Order of two Bloch levels at k = (1/2, 1/2, 0) in a body-centred tetragonal lattice with space group I4̄c2

A particle in the infinite continuum has H = −∇² + V, with

V = −2 C₁ − 4 C₂ − 5 C₃
C₁ = cos 2z
C₂ = sin 2x sin y cos z − sin x sin 2y cos z
C₃ = sin 2x sin y sin z + sin x sin 2y sin z

The coordinates are the phases bᵢ·r of the conventional cell's reciprocal basis, so ∇² = ∂x² + ∂y² + 1.5∂z², with energies in units of ħ²b₁²/2m. Reciprocal vectors G = (h, j, l) have integer entries with h + j + l even, and |G|² = h² + j² + 1.5l².

At Bloch vector k = (1/2, 1/2, 0), sector A is odd under (x, y, z) → (−x, −y, z) and (−y, −x, −z + π). Sector B is even under (−x, −y, z) and (−y, −x, −z + π). Bound their lowest levels, E_A and E_B, and Δ = E_B − E_A.

Bounds are rounded outwards (lower ones down, upper ones up), and each term in a sum's upper bound is rounded up. Percentages, and bounds on Δ for this V, come from the printed numbers.

Term by term V ≥ −(2×1 + 4×2 + 5×2) = −20, and subdividing the cell proves V ≥ v = −8.16.

Sector A has symmetrized waves of kinetic energy 0.5, 2, 2.5, …, of which nine are needed.

function | kinetic energy t | mean square
f₁ = sin(x/2 + y/2) | 0.5 | 1/2
f₂ = sin(3x/2 + y/2) sin z + sin(x/2 + 3y/2) sin z | 4 | 1/2
f₃ = sin(3x/2 + y/2) cos z − sin(x/2 + 3y/2) cos z | 4 | 1/2
f₄ = sin(3x/2 − 3y/2) cos z | 6 | 1/4
f₅ = sin(x/2 + y/2) cos 2z | 6.5 | 1/4
f₆ = sin(5x/2 − y/2) sin z − sin(x/2 − 5y/2) sin z | 8 | 1/2
f₇ = sin(5x/2 − y/2) cos z + sin(x/2 − 5y/2) cos z | 8 | 1/2
f₈ = sin(5x/2 + 3y/2) sin z + sin(3x/2 + 5y/2) sin z | 10 | 1/2
f₉ = sin(5x/2 + 3y/2) cos z − sin(3x/2 + 5y/2) cos z | 10 | 1/2

C₁f₁ = f₅
C₂f₁ = (1/4) f₃ − (1/2) f₄ + (1/4) f₇ − (1/4) f₉
C₃f₁ = (1/4) f₂ + (1/4) f₆ − (1/4) f₈
Vf₁ = −1.25 f₂ − f₃ + 2 f₄ − 2 f₅ − 1.25 f₆ − f₇ + 1.25 f₈ + f₉

So f₁ has energy θ = 0.5, and squared couplings (after normalization) w₂ = 1.25² = 1.5625, w₃ = 1² = 1, w₄ = 2²/2 = 2, w₅ = 2²/2 = 2, w₆ = 1.25² = 1.5625, w₇ = 1² = 1, w₈ = 1.25² = 1.5625 and w₉ = 1² = 1. W = V − v is nonnegative with mean 8.16 in f₁, so Cauchy–Schwarz gives W ≥ |Wf₁⟩⟨Wf₁|/⟨f₁, Wf₁⟩ (Aronszajn). This rank-one term lifts the lowest level of −∇² + v from −7.66 to at least E, for any E between that and the next level, −6.16, at which Σ w/(t + v − E) ≤ 8.16²/(E + 7.66) − 8.16. At E = −6.17 the left side is 2.5625/2.01 + 2/4.01 + 2/4.51 + 2.5625/6.01 + 2.5625/8.01 ≤ 1.275 + 0.499 + 0.444 + 0.427 + 0.320 = 2.965 and the right is at least 36.528, so E_A ≥ −6.17. V averages 1 in f₂, so f₁ + u f₂ has energy (0.5 − 2.5 u + 5 u²)/(1 + u²), and u = 0.26 gives E_A ≤ 0.18.

Sector B starts at t = 0.5, 2, 2.5, …, of which nine are needed.

function | t | mean square
g₁ = cos(x/2 + y/2) | 0.5 | 1/2
g₂ = cos(3x/2 + y/2) cos z − cos(x/2 + 3y/2) cos z | 4 | 1/2
g₃ = cos(3x/2 + y/2) sin z + cos(x/2 + 3y/2) sin z | 4 | 1/2
g₄ = cos(3x/2 − 3y/2) sin z | 6 | 1/4
g₅ = cos(x/2 + y/2) cos 2z | 6.5 | 1/4
g₆ = cos(5x/2 − y/2) cos z − cos(x/2 − 5y/2) cos z | 8 | 1/2
g₇ = cos(5x/2 − y/2) sin z + cos(x/2 − 5y/2) sin z | 8 | 1/2
g₈ = cos(5x/2 + 3y/2) cos z − cos(3x/2 + 5y/2) cos z | 10 | 1/2
g₉ = cos(5x/2 + 3y/2) sin z + cos(3x/2 + 5y/2) sin z | 10 | 1/2

C₁g₁ = g₅
C₂g₁ = −(1/4) g₂ + (1/4) g₆ − (1/4) g₈
C₃g₁ = −(1/4) g₃ + (1/2) g₄ + (1/4) g₇ − (1/4) g₉
Vg₁ = g₂ + 1.25 g₃ − 2.5 g₄ − 2 g₅ − g₆ − 1.25 g₇ + g₈ + 1.25 g₉

Here θ = 0.5, and w₂ = 1² = 1, w₃ = 1.25² = 1.5625, w₄ = 2.5²/2 = 3.125, w₅ = 2²/2 = 2, w₆ = 1² = 1, w₇ = 1.25² = 1.5625, w₈ = 1² = 1 and w₉ = 1.25² = 1.5625. Now W has mean 8.16, and E = −6.17 lies between −7.66 and −6.16. The sum is 2.5625/2.01 + 3.125/4.01 + 2/4.51 + 2.5625/6.01 + 2.5625/8.01 ≤ 1.275 + 0.780 + 0.444 + 0.427 + 0.320 = 3.246, against 8.16²/1.49 − 8.16 ≥ 36.528, so E_B ≥ −6.17. V averages 1 in g₄, so g₁ + u g₄ has energy (0.5 − 2.5 u + 3.5 u²)/(1 + 0.5 u²), and u = 0.36 gives E_B ≤ 0.06.

So far −6.35 ≤ Δ ≤ 6.23, which leaves the order open. Now let P project on a sector's n functions of least kinetic energy, listed above or not. Ritz's upper bound ignores the rest. Schur's lower bound keeps the couplings to them, but lowers V to −8.16 among them. Aronszajn's lowers W = V + 8.16 ≥ 0 to WP(PWP)⁻¹PW, and also bounds the second level, which Temple's inequality needs.

sector | n | Ritz (upper) | Schur | Aronszajn | Temple | (upper − best lower)/splitting | time
A | 1 | 0.50 | −6.17 | −6.17 | no bound | 1.5×10⁴% | 5 ms
A | 3 | 0.50 | −5.31 | −4.47 | no bound | 1.1×10⁴% | 4 ms
A | 7 | −0.52 | −3.47 | −2.78 | no bound | 4921% | 5 ms
A | 16 | −1.28 | −1.70 | −1.57 | no bound | 631% | 7 ms
A | 37 | −1.409 | −1.473 | −1.467 | −3.663 | 126% | 13 ms
A | 85 | −1.4499 | −1.4518 | −1.4517 | −1.5695 | 3.9% | 29 ms
A | 190 | −1.451421 | −1.451434 | −1.451434 | −1.452804 | 0.028% | 0.1 s
A | 336 | −1.45143213 | −1.45143222 | −1.45143225 | −1.45144613 | 0.00020% | 0.3 s
B | 1 | 0.50 | −6.17 | −6.17 | no bound | 1.5×10⁴% | 4 ms
B | 3 | 0.50 | −5.18 | −4.46 | no bound | 1.1×10⁴% | 5 ms
B | 7 | −0.55 | −3.23 | −2.64 | no bound | 4550% | 6 ms
B | 16 | −1.23 | −1.60 | −1.53 | −4.35 | 653% | 6 ms
B | 37 | −1.363 | −1.428 | −1.421 | −2.106 | 126% | 11 ms
B | 85 | −1.4040 | −1.4059 | −1.4058 | −1.4470 | 3.9% | 29 ms
B | 190 | −1.405490 | −1.405504 | −1.405504 | −1.406044 | 0.030% | 92 ms
B | 336 | −1.40550206 | −1.40550215 | −1.40550218 | −1.40550721 | 0.00020% | 0.4 s

Hence 0.04592998 ≤ Δ ≤ 0.04593016, and A is lower. Among all the levels at this k (uncertified), E_A is band 1 and E_B is band 2.

First-order perturbation theory gives Δ = 0, missing the splitting. Second order gives 0.5 − 2.5625/3.5 − 2/5.5 − 2/6 − 2.5625/7.5 − 2.5625/9.5 ≈ −1.5405 for A, which is provably too low, by about 194% of |Δ|. For B it gives 0.5 − 2.5625/3.5 − 3.125/5.5 − 2/6 − 2.5625/7.5 − 2.5625/9.5 ≈ −1.7451, which is provably too low, by about 739% of |Δ|.

With λV in place of V, the two unrounded second-order sums predict Δ ≈ −0.2045 λ².

λ | predicted | certified Δ
−1 | −0.205 | [−0.120, −0.119]
0.25 | −0.0128 | [−0.00516, −0.00515]
0.5 | −0.0511 | [0.00196, 0.00197]
1 | −0.205 | [0.0459, 0.0460]
2 | −0.818 | [0.0383, 0.0384]
4 | −3.27 | [0.0060, 0.0081]

By continuity the two levels cross between λ = 0.25 and 0.5.